Ground-state bootstrap of an anharmonic well in a magnetic field

A spinless particle of unit mass and charge moves in ℝ², with ħ = 1, in a uniform field B = 3 across the plane. H = ½(p − A)² + V, with A = ½B(−y, x) and
  V = x⁴ − 0.5y² + 0.5y⁴ + 0.5x²y² − 0.25x³.
Bound the ground energy E₀ on both sides.

Bounds, including those on V and trial energies, are rounded outwards (lower ones down, upper ones up). Widths, growth factors and percentages come from the printed numbers, and keep two significant digits.

Expanded,
  H = 0.5p_x² + 0.5p_y² − 1.5xp_y + 1.5yp_x + x⁴ + 0.5x²y² + 0.5y⁴ − 0.25x³ + 1.125x² + 0.625y².
Means are averaged over the symmetry y → −y with complex conjugation. The equations of motion are
  i[H, x] = p_x + 1.5y
  i[H, y] = p_y − 1.5x
  i[H, p_x] = 1.5p_y − 4x³ − xy² + 0.75x² − 2.25x
  i[H, p_y] = −1.5p_x − x²y − 2y³ − 1.25y
and stationarity gives
  O = y: ⟨p_y⟩ − 1.5⟨x⟩ = 0
  O = p_x: 1.5⟨p_y⟩ − 4⟨x³⟩ − ⟨xy²⟩ + 0.75⟨x²⟩ − 2.25⟨x⟩ = 0
  O = xy: ⟨xp_y⟩ + ⟨yp_x⟩ − 1.5⟨x²⟩ + 1.5⟨y²⟩ = 0
  O = xp_x: ⟨p_x²⟩ + 1.5⟨xp_y⟩ + 1.5⟨yp_x⟩ − 4⟨x⁴⟩ − ⟨x²y²⟩ + 0.75⟨x³⟩ − 2.25⟨x²⟩ = 0
  O = yp_y: ⟨p_y²⟩ − 1.5⟨xp_y⟩ − 1.5⟨yp_x⟩ − ⟨x²y²⟩ − 2⟨y⁴⟩ − 1.25⟨y²⟩ = 0
No operator lowers the ground energy, so ⟨O†[H, O]⟩ ≥ 0:
  O = x − iy: −⟨xp_y⟩ + ⟨yp_x⟩ + 1.5⟨x²⟩ + 1.5⟨y²⟩ + 1 ≥ 0
  O = p_x + ip_y: −1.5⟨p_x²⟩ − 1.5⟨p_y²⟩ + 4⟨x³p_y⟩ − ⟨x²yp_x⟩ + ⟨xy²p_y⟩ − 2⟨y³p_x⟩ − 0.75⟨x²p_y⟩ + 2.25⟨xp_y⟩ − 1.25⟨yp_x⟩ + 6.5⟨x²⟩ + 3.5⟨y²⟩ − 0.75⟨x⟩ + 1.75 ≥ 0
  O = p_x − ip_y: 1.5⟨p_x²⟩ + 1.5⟨p_y²⟩ − 4⟨x³p_y⟩ + ⟨x²yp_x⟩ − ⟨xy²p_y⟩ + 2⟨y³p_x⟩ + 0.75⟨x²p_y⟩ − 2.25⟨xp_y⟩ + 1.25⟨yp_x⟩ + 6.5⟨x²⟩ + 3.5⟨y²⟩ − 0.75⟨x⟩ + 1.75 ≥ 0
  O = p_x − ix: −⟨p_x²⟩ + 1.5⟨xp_y⟩ − 1.5⟨yp_x⟩ − 4⟨x⁴⟩ − ⟨x²y²⟩ + 0.75⟨x³⟩ + 3.75⟨x²⟩ + 0.5⟨y²⟩ − 0.75⟨x⟩ + 1.625 ≥ 0
  O = p_y − iy: −⟨p_y²⟩ + 1.5⟨xp_y⟩ − 1.5⟨yp_x⟩ − ⟨x²y²⟩ − 2⟨y⁴⟩ + 0.5⟨x²⟩ + 1.75⟨y²⟩ + 1.125 ≥ 0
Products of x and p are Weyl-ordered.

The lowest Landau level and V ≥ −0.126, which a sum of squares proves, give E₀ ≥ 1.374. With mixed moments, H equals 1.46 + v†Gv, where the positive pivots of G's Gaussian elimination show that it is a sum of squares:
  v = (p_y, ip_x, y², x², iy, x, 1), G = [0.5, −0.44, 0, 0, −0.771, −0.75, 0; −0.44, 0.5, 0.011, −0.008, 0.75, 0.93, −0.018; 0, 0.011, 0.5, 0.25, 0.007, 0, −0.306; 0, −0.008, 0.25, 1, −0.005, −0.125, −0.332; −0.771, 0.75, 0.007, −0.005, 1.237, 1.33, −0.011; −0.75, 0.93, 0, −0.125, 1.33, 1.789, −0.008; 0, −0.018, −0.306, −0.332, −0.011, −0.008, 0.241], pivots ≈ 0.50, 0.11, 0.50, 0.87, 0.0028, 0.0046, 0.015
So E₀ ≥ 1.46.

By themselves, squares O†O with O above weight 2 add nothing, since their leading terms can't cancel. They count in the rows that impose both ⟨O†O⟩ ≥ 0 and ⟨O†[H, O]⟩ ≥ 0. The weights are 1 for x and y and 2 for each momentum. The table has the least and greatest ⟨H⟩ that the constraints allow, for all O up to a weight, from exactly checked semidefinite duals. The width between them is relative to E₀ − min V ≈ 1.82.

constraints | free moments | lower | upper | width | seconds
squares only | 16 | 1.47 | none | — | 0.01
both, weight 2 | 13 | 1.47 | 2.03 | 0.31 | 0.03
both, weight 3 | 27 | 1.6963 | 1.729 | 0.018 | 0.07
both, weight 4 | 43 | 1.698583 | 1.69894 | 2.0×10⁻⁴ | 0.3
both, weight 5 | 70 | 1.69860021 | 1.69860106 | 4.7×10⁻⁷ | 2

A trial state with 46 oscillator states a mode gives E₀ ≤ 1.69860026. With constraints left out at weight 4, each bound's distance from the opposite end of the best interval, [1.69860021, 1.69860026], grows by the factor in brackets:

restriction | lower | upper
momenta appear in no product | 1.669 (×1700) | 2.02 (×950)
no product of two momenta | 1.69845 (×8.7) | 1.69924 (×1.9)
no O above weight 2 mixes variables | 1.6966 (×120) | 1.7068 (×24)
⟨O†[H, O]⟩ ≥ 0 only to weight 3, stationarity kept | 1.6963 (×130) | 1.729 (×89)
⟨O†O⟩ only to weight 3 | 1.6974 (×70) | 1.7075 (×26)

With ⟨H⟩ at most the trial state's energy, the constraints bound other means, beside uncertified values.

mean of | certified at weight 4 | an optimum with squares only
L = xp_y − yp_x | [0.05373, 0.05400] | 0.19
x² + y² | [0.53971, 0.53988] | 0.71
x | [0.05533, 0.05541] | 0.052
x² − y² | [−0.12631, −0.12606] | −0.29
(x² + y²)² | [0.56003, 0.56028] | 0.51

The trial states (x + iy)ᵐ exp(−(x² + y²)/4v) have energies
  m = 0: 0.25/v + 1.75v + 5v² ≤ 1.750 at v = 0.24
  m = 1: 0.5/v − 1.5 + 3.5v + 15v² ≤ 2.269 at v = 0.22
At B = 0, weight 4 and a trial state put the ground energy in [1.050810, 1.050843], so the diamagnetic shift is in [0.6477572, 0.6477903]. Keeping the zero-field state adds B²⟨x² + y²⟩/8 ≈ 0.789, which is 22% above the shift's upper bound. In other fields, at weight 4:

B | E₀ | ⟨xp_y − yp_x⟩
1.5 | [1.23052, 1.23141] | [0.0259, 0.0274]
4.5 | [2.32464, 2.32490] | [0.0849, 0.0868]
6 | [3.01990, 3.02025] | [0.1298, 0.1343]